Order of two Bloch levels at Γ in a hexagonal lattice with plane group p31m

A particle in the infinite continuum has H = −∇² + V, with

V = 1.5 C₁ − 0.8 C₂ + C₃
C₁ = sin(2x − y) − sin(x − 2y) − sin(x + y)
C₂ = cos 2x + cos 2y + cos(2x − 2y)
C₃ = cos 3x + cos 3y + cos(3x − 3y)

The coordinates are the phases bᵢ·r of the cell's reciprocal basis, so ∇² = ∂x² + ∂x∂y + ∂y², with energies in units of ħ²b₁²/2m. Reciprocal vectors G = (h, j) have integer entries, and |G|² = h² + hj + j².

At Bloch vector k = (0, 0), sector A is even under (x, y) → (−x, −x + y) and (−x + y, −x). Sector B is odd under (−x, −x + y) and (y, x). Bound their lowest levels, E_A and E_B, and Δ = E_B − E_A.

Bounds are rounded outwards (lower ones down, upper ones up), and each term in a sum's upper bound is rounded up. Percentages, and bounds on Δ for this V, come from the printed numbers.

Term by term V ≥ −(1.5×3 + 0.8×3 + 1×3) = −9.9, and subdividing the cell proves V ≥ v = −4.13.

Sector A has symmetrized waves of kinetic energy 0, 1, 3, …, of which four are needed.

function | kinetic energy t | mean square
f₁ = 1 | 0 | 1
f₂ = sin(2x − y) − sin(x − 2y) − sin(x + y) | 3 | 3/2
f₃ = cos 2x + cos 2y + cos(2x − 2y) | 4 | 3/2
f₄ = cos 3x + cos 3y + cos(3x − 3y) | 9 | 3/2

C₁f₁ = f₂
C₂f₁ = f₃
C₃f₁ = f₄
Vf₁ = 1.5 f₂ − 0.8 f₃ + f₄

So f₁ has energy θ = 0, and squared couplings (after normalization) w₂ = 1.5²×(3/2) = 3.375, w₃ = 0.8²×(3/2) = 0.96 and w₄ = 1²×(3/2) = 1.5. W = V − v is nonnegative with mean 4.13 in f₁, so Cauchy–Schwarz gives W ≥ |Wf₁⟩⟨Wf₁|/⟨f₁, Wf₁⟩ (Aronszajn). This rank-one term lifts the lowest level of −∇² + v from −4.13 to at least E, for any E between that and the next level, −3.13, at which Σ w/(t + v − E) ≤ 4.13²/(E + 4.13) − 4.13. At E = −3.14 the left side is 3.375/2.01 + 0.96/3.01 + 1.5/8.01 ≤ 1.680 + 0.319 + 0.188 = 2.187 and the right is at least 13.099, so E_A ≥ −3.14. V averages 1 in f₂, so f₁ + u f₂ has energy (4.5 u + 6 u²)/(1 + 1.5 u²), and u = −0.32 gives E_A ≤ −0.71.

Sector B starts at t = 1, 4, 7, …, of which seven are needed.

function | t | mean square
g₁ = sin x − sin y − sin(x − y) | 1 | 3/2
g₂ = sin 2x − sin 2y − sin(2x − 2y) | 4 | 3/2
g₃ = cos(3x − 2y) − cos(3x − y) − cos(2x − 3y) + cos(2x + y) + cos(x − 3y) − cos(x + 2y) | 7 | 3
g₄ = sin(3x − 2y) − sin(3x − y) + sin(2x − 3y) − sin(2x + y) − sin(x − 3y) + sin(x + 2y) | 7 | 3
g₅ = sin 3x − sin 3y − sin(3x − 3y) | 9 | 3/2
g₆ = sin(4x − 3y) − sin(4x − y) + sin(3x − 4y) − sin(3x + y) − sin(x − 4y) + sin(x + 3y) | 13 | 3
g₇ = sin 4x − sin 4y − sin(4x − 4y) | 16 | 3/2

C₁g₁ = (1/2) g₃
C₂g₁ = −(1/2) g₁ + (1/2) g₄ + (1/2) g₅
C₃g₁ = −(1/2) g₂ − (1/2) g₄ + (1/2) g₆ + (1/2) g₇
Vg₁ = 0.4 g₁ − 0.5 g₂ + 0.75 g₃ − 0.9 g₄ − 0.4 g₅ + 0.5 g₆ + 0.5 g₇

Here θ = 1 + 0.4 = 1.4, and w₂ = 0.5² = 0.25, w₃ = 0.75²×2 = 1.125, w₄ = 0.9²×2 = 1.62, w₅ = 0.4² = 0.16, w₆ = 0.5²×2 = 0.5 and w₇ = 0.5² = 0.25. Now W has mean 4.53, and E = −0.28 lies between −3.13 and −0.13. The sum is 0.25/0.15 + 2.745/3.15 + 0.16/5.15 + 0.5/9.15 + 0.25/12.15 ≤ 1.667 + 0.872 + 0.032 + 0.055 + 0.021 = 2.647, against 4.53²/2.85 − 4.53 ≥ 2.67, so E_B ≥ −0.28. V averages 0 in g₄, so g₁ + u g₄ has energy (1.4 − 3.6 u + 14 u²)/(1 + 2 u²), and u = 0.15 gives E_B ≤ 1.13.

So far 0.43 ≤ Δ ≤ 4.27, which already puts A lower. Now let P project on a sector's n functions of least kinetic energy, listed above or not. Ritz's upper bound ignores the rest. Schur's lower bound keeps the couplings to them, but lowers V to −4.13 among them. Aronszajn's lowers W = V + 4.13 ≥ 0 to WP(PWP)⁻¹PW, and also bounds the second level, which Temple's inequality needs.

sector | n | Ritz (upper) | Schur | Aronszajn | Temple | (upper − best lower)/splitting | time
A | 1 | 0.00 | −3.14 | −3.14 | no bound | 167% | 2 ms
A | 4 | −0.79 | −1.58 | −1.43 | −2.70 | 34% | 2 ms
A | 10 | −1.097 | −1.132 | −1.129 | −1.427 | 1.7% | 3 ms
A | 22 | −1.12293 | −1.12320 | −1.12319 | −1.12920 | 0.014% | 2 ms
A | 49 | −1.12316592 | −1.12316596 | −1.12316596 | −1.12316745 | 2.1×10⁻⁶% | 6 ms
B | 1 | 1.40 | −0.42 | −0.28 | no bound | 89% | 3 ms
B | 4 | 0.816 | 0.728 | 0.732 | 0.657 | 4.5% | 2 ms
B | 10 | 0.7648 | 0.7602 | 0.7603 | 0.7382 | 0.24% | 4 ms
B | 22 | 0.760931 | 0.760916 | 0.760916 | 0.760755 | 0.00080% | 4 ms

Hence 1.88408192 ≤ Δ ≤ 1.88409696, and A is lower. Among all the levels at this k (uncertified), E_A is band 1 and E_B is band 5.

First-order perturbation theory gives Δ = 1.4. Second order gives 0 − 3.375/3 − 0.96/4 − 1.5/9 ≈ −1.532 for A, which is provably too low, by about 22% of |Δ|. For B it gives 1.4 − 0.25/3 − 2.745/6 − 0.16/8 − 0.5/12 − 0.25/15 ≈ 0.781, which is provably too high, by about 1.1% of |Δ|.

With λV in place of V, the two unrounded second-order sums predict Δ ≈ 1 + 0.4 λ + 0.9125 λ².

λ | predicted | certified Δ
−1 | 1.51 | [1.93, 1.94]
0.25 | 1.16 | [1.14, 1.15]
0.5 | 1.43 | [1.36, 1.37]
1 | 2.31 | [1.88, 1.89]
2 | 5.45 | [2.90, 2.91]
4 | 17.2 | [4.28, 4.29]